Bounds on the charge gap of a wheel with 7 spokes in the Hubbard model

The eight sites have one orbital each, and the 14 bonds are 1–2–…–8, 1–7, 1–8, 2–8, 3–8, 4–8, 5–8 and 6–8. The Hamiltonian is H = −t Σ hᵢⱼ + Σ εᵢnᵢ + U Σ nᵢ↑nᵢ↓, where hᵢⱼ = Σσ (c†ᵢσ cⱼσ + h.c.) hops along a bond. Here t = −1 and U = 8, so energies are in units of |t|. The site energy εᵢ is −2 on site 8, and 0 elsewhere.

E(N) is the lowest energy of this finite lattice model with N electrons and any spin. We bound Δ = E(9) + E(7) − 2E(8).

Bounds are rounded outwards (lower ones down, upper ones up). Differences and percentages come from the printed numbers.

The one-electron levels are −3.3166, −1.8019 (twice), −0.4450 (twice), 1.2470 (twice) and 3.3166, so eight free electrons leave an open shell, with two in the two orbitals at −0.4450.

energy | N = 7 | N = 8 | N = 9 | second difference
free electrons | −14.2858 | −14.7308 | −15.1758 | 0.0000
least interaction energy | 0 | 0 | 8 | 8
best determinant found (upper bounds) | −5.923 | −4.467 | 0.106 | 3.117
Lanczos vector (upper bounds) | −7.059 | −5.171 | −1.023 | 2.260

The Lanczos vectors have spins 1/2, 0 and 1/2. To prove Δ > 0, lower bounds on E(7) and E(9) must add up to more than 2×(−5.171) = −10.342. For each N we minimize ⟨H⟩ over moments for which ⟨A†B⟩ is a positive semidefinite matrix and ⟨A†(Σnᵢ − N)⟩ = 0, averaging over the 14 permutations of the sites that preserve H, and verify the dual solution in interval arithmetic. For N = 7 and 9 every multiplet has a member with total Sᶻ = ½, so that is fixed too. At odd N, operators that lead to an impossible sector are set to annihilate the state. Rung 0 draws A and B from 1, cᵢσ, nᵢ, nᵢ↑nᵢ↓, cᵢ↑cᵢ↓ and the spins Sᵢ, and each later rung adds a family, all together with adjoints, spin-rotated images and i ↔ j.

rung | added | most moments | seconds | E(7) ≥ | E(8) ≥ | E(9) ≥ | Δ ≥ | Δ ≤
0 | – | 49 | 0.1 | −12.945 | −13.390 | −7.177 | −9.780 | 18.698
1 | nᵢ↓cᵢ↑ on the 8 sites | 67 | 0.2 | −8.911 | −7.267 | −2.139 | −0.708 | 6.452
2 | Sᶻᵢcⱼ↑ + S⁻ᵢcⱼ↓ on the 14 bonds | 178 | 0.6 | −7.931 | −6.018 | −1.604 | 0.807 | 3.954
3 | Sᶻᵢcₖ↑ + S⁻ᵢcₖ↓ on the 14 pairs i, k two bonds apart | 370 | 1.9 | −7.749 | −5.694 | −1.353 | 1.240 | 3.306
4 | Sᶻᵢ(nⱼ↓ − ½)cⱼ↑ + S⁻ᵢ(nⱼ↑ − ½)cⱼ↓ on the 14 bonds | 598 | 5.1 | −7.588 | −5.562 | −1.274 | 1.480 | 3.042
5 | three-site density matrices, ρ ⪰ 0 on the 28 connected triples | 838 | 8.0 | −7.511 | −5.501 | −1.238 | 1.593 | 2.920
6 | nᵢcⱼ↑ on the 14 bonds | 1053 | 16 | −7.491 | −5.488 | −1.224 | 1.627 | 2.894
7 | c†ᵢσ cⱼσ′ and cᵢσ cⱼσ′ on the 14 bonds | 1124 | 18 | −7.490 | −5.486 | −1.219 | 1.633 | 2.890

Rung 2 is the first to prove Δ > 0. By the last, eight electrons are favoured over both 7 and 9 for every chemical potential between −5.171 + 7.490 = 2.319 and −1.219 + 5.171 = 3.952. Rung 4 shows that the determinants' 3.117 is too high. The last brackets on the three energies are 0.431, 0.315 and 0.196 wide, which makes that on Δ 1.257 wide, or 56% of the trial states' |Δ|.

Rung 7 gives these bounds when it is told less about the sector.

rung 7 with | E(7) ≥ | E(8) ≥ | E(9) ≥ | Δ ≥ | Δ ≤
no condition on Sᶻ | −7.512 | −5.486 | −1.281 | 1.549 | 2.890
only ⟨Σnᵢ⟩ = N | −7.512 | −5.487 | −1.281 | 1.549 | 2.892

These are some of the last rung's uncertified moments, with the symmetry-averaged trial states' in brackets.

moment | N = 7 | N = 8 | N = 9
⟨n₁⟩ | 0.854 (0.850) | 0.988 (0.998) | 1.068 (1.067)
⟨n₈⟩ | 1.024 (1.048) | 1.085 (1.014) | 1.522 (1.533)
Σ⟨nᵢ↑nᵢ↓⟩ | 0.289 (0.304) | 0.442 (0.325) | 1.287 (1.282)

Around other electron numbers, rung 7 gives:

N | E(N) ≥ | E(N) ≤ | Δ ≥ | trial Δ | Δ ≤
4 | −8.024 | −7.888 | – | – | –
5 | −8.564 | −8.428 | 0.356 | 0.666 | 0.938
6 | −8.476 | −8.302 | 0.550 | 1.117 | 1.465
7 | −7.490 | −7.059 | 0.156 | 0.645 | 1.507
8 | −5.486 | −5.171 | 1.633 | 2.260 | 2.890
9 | −1.219 | −1.023 | 1.606 | 2.047 | 2.439
10 | 5.046 | 5.172 | 0.818 | 1.228 | 1.480
11 | 12.381 | 12.595 | 0.149 | 0.360 | 0.788
12 | 20.293 | 20.378 | – | – | –